A moment hierarchy for spins 1 on a 19-site fragment of the simple cubic lattice

All 19 sites have spin s = 1. H = Σ J Sᵢ·Sⱼ over 30 bonds:
J = 1 on 1–3, 1–8, 2–3, 2–5, 2–10, 3–6, 3–11, 4–5, 4–12, 5–6, 5–13, 7–8, 7–10, 7–15, 8–11, 8–16, 9–10, 9–12, 9–17, 10–11, 10–13, 10–18, 12–13, 12–19, 14–15, 14–17, 15–16, 15–18, 17–18, 17–19
It has 1.2×10⁹ states and 12 site symmetries. Enclose its ground-state energy E₀.

Bounds are rounded outwards (lower ones down, upper ones up). Gaps and percentages come from the printed bounds.

Luttinger–Tisza. As a matrix, J + diag(μ) ⪰ 0 for μ = 2 on {1,4,6,14,16,19}, 3 on {2,7,9,11,13,18}, 4 on {3,5,8,12,15,17} and 6 on {10}. Then H + ½Σ μSᵢ² is a sum of squares, and E₀ ≥ −½Σ μ s(s+1) = −½(6×2×2 + 6×3×2 + 6×4×2 + 6×2) ≥ −60.000. With s² instead, unentangled states have ⟨H⟩ ≥ −30.000.

Or split H into solvable pieces and their symmetry images, and add up the minima. S(A) sums the spins on the sites A:
  S₁₀·S(2,7,9,11,13,18) ≥ −1×(6 + 1) = −7
  S₃·S(1,2,6,11) ≥ −1×(4 + 1) = −5 [6 images]
So E₀ ≥ −7 − 6×5 = −37. Luttinger–Tisza's optimum would make S₁₀·S(2,7,9,11,13,18) ≈ −12.0, below its minimum.

From above, couple spins of sizes a and b to c (a ⊗ b → c), step by step. In a coupled state Sᵢ acts as gᵢS(A) (projection theorem), with g = 1 at first. Joining A to B adds the energy K times the product S(A)·S(B), where K = Σ J gᵢgⱼ over the bonds between them:
  Align S(1,2,6,11) to 4: g = 1/4.
  Align S(4,13) to 2: g = 1/2.
  Align S(7,16) to 2: g = 1/2.
  Align S(8,10,12) to 3: g = 1/3.
  Align S(9,14,18,19) to 4: g = 1/4.
  S(1,2,6,11) with S₃, 4 ⊗ 1 → 3: product (12 − 20 − 2)/2 = −5, K = 4×1×(1/4) = 1, energy −5; g scales by (20 − 5)/12 = 5/4 and −1/4.
  S(1,2,3,6,11) with S(4,13), 3 ⊗ 2 → 5: product (30 − 12 − 6)/2 = 6, K = 0, energy 0; g scales by (12 + 6)/30 = 3/5 and 2/5.
  S(1,2,3,4,6,11,13) with S₅, 5 ⊗ 1 → 4: product (20 − 30 − 2)/2 = −6, K = 2×1×(3/16) + 2×1×(1/5) = 0.775, energy −4.65; g scales by (30 − 6)/20 = 6/5 and −1/5.
  S(9,14,18,19) with S₁₇, 4 ⊗ 1 → 3: product (12 − 20 − 2)/2 = −5, K = 4×1×(1/4) = 1, energy −5; g scales by (20 − 5)/12 = 5/4 and −1/4.
  S(7,16) with S(9,14,17,18,19), 2 ⊗ 3 → 5: product (30 − 6 − 12)/2 = 6, K = 0, energy 0; g scales by (6 + 6)/30 = 2/5 and 3/5.
  S(7,9,14,16,17,18,19) with S₁₅, 5 ⊗ 1 → 4: product (20 − 30 − 2)/2 = −6, K = 2×1×(1/5) + 2×1×(3/16) = 0.775, energy −4.65; g scales by (30 − 6)/20 = 6/5 and −1/5.
  S(1…6,11,13) with S(7,9,14…19), 4 ⊗ 4 → 8: product (72 − 20 − 20)/2 = 16, K = 0, energy 0; g scales by 1/2 and 1/2.
  S(1…7,9,11,13…19) with S(8,10,12), 8 ⊗ 3 → 5: product (30 − 72 − 12)/2 = −27, K = 8×1×(9/80)×(1/3) + 6×1×(3/25)×(1/3) = 0.54, energy −14.58.
So E₀ ≤ −2×5 − 2×4.65 − 14.58 = −33.88, with S = 5.

Matrix-product states of spin 5 keeping 10, 30, 100 and 300 multiplets (16 s) certify E₀ ≤ −35.611, −35.893, −35.919 and −35.919. From below, minimize ⟨H⟩ over moments that obey ⟨O†O⟩ ≥ 0 for O in a growing span of operators, and two commutator conditions that any ground state meets. Quadratics are Sᵢ·Sⱼ, Sᵢ×Sⱼ and the symmetric traceless tensors SᵢᵃSⱼᵇ (also with i = j). Gaps are relative to the best trial energy, −35.919:
  the identity and the 19 spins, which is Luttinger–Tisza with the best μ (22 moments, <0.1 s): E₀ ≥ −60.000, gap 67%
  + quadratics on the 30 bonds (201 moments, 0.2 s): E₀ ≥ −37.698, gap 5.0%
  + quadratics on 81 pairs within distance 2 (770 moments, 1 s): E₀ ≥ −36.249, gap 0.92%
  + quadratics on all 171 pairs (1352 moments, 8 s): E₀ ≥ −36.073, gap 0.43%
  + ⟨[H, Sᵢ·Sⱼ×Sₖ]⟩ = 0 (1352 moments, 8 s): E₀ ≥ −36.069, gap 0.42%
  + ⟨[O†, [H, O]]⟩ ≥ 0 (1352 moments, 20 s): E₀ ≥ −36.049, gap 0.36%
  + Sᵢ(Sⱼ·Sₖ) and Sᵢ·Sⱼ×Sₖ on connected sites (4740 moments, 84 s): E₀ ≥ −35.944, gap 0.070%
So −1.8918 ≤ E₀/19 ≤ −1.8904. Entanglement gains at least −30 + 35.919 = 5.919, and the enclosure's width, 0.025, is 0.42% of that.

The quadratics gain 23.927 in reaching −36.073. That bound falls to −37.858 (7% of the gain lost) without Sᵢ·Sⱼ, falls to −44.401 (35% of the gain lost) without Sᵢ×Sⱼ and barely changes without the tensors.

Uncertified mean ⟨Sᵢ·Sⱼ⟩ in the last relaxation (trial state in brackets), for 90 of the 171 pairs:
  distance 1: −1.242 (−1.242) on 12 pairs like 1–3, −1.193 (−1.192) on 12 pairs like 2–3, −1.119 (−1.119) on 6 pairs like 2–10
  distance 2: 0.918 (0.917) on 12 pairs like 1–2, 0.922 (0.921) on 6 pairs like 1–6, 0.983 (0.983) on 6 pairs like 1–11, 0.879 (0.879) on 6 pairs like 2–7
  distance 3: −0.808 (−0.810) on 12 pairs like 1–5
  distance 4: 0.828 (0.829) on 6 pairs like 1–4
  distance 5: −0.746 (−0.749) on 12 pairs like 1–12
The pieces' gap of 3.0% arises as the trial state's unrounded correlations give S₁₀·S(2,7,9,11,13,18) ≈ −6.71 against −7 and S₃·S(1,2,6,11) ≈ −4.87 against −5.

With ⟨H⟩ at most the trial energy, quadratics and commutators certify that in any ground state ⟨Sᵢ·Sⱼ⟩, averaged over the 6 pairs like 2–10, is in [−1.132, −1.095], below the unentangled limit −1. Likewise 28.5 ≤ S(S+1) ≤ 31.2, so the total spin is 5. As no loop is frustrated, Lieb–Mattis agrees.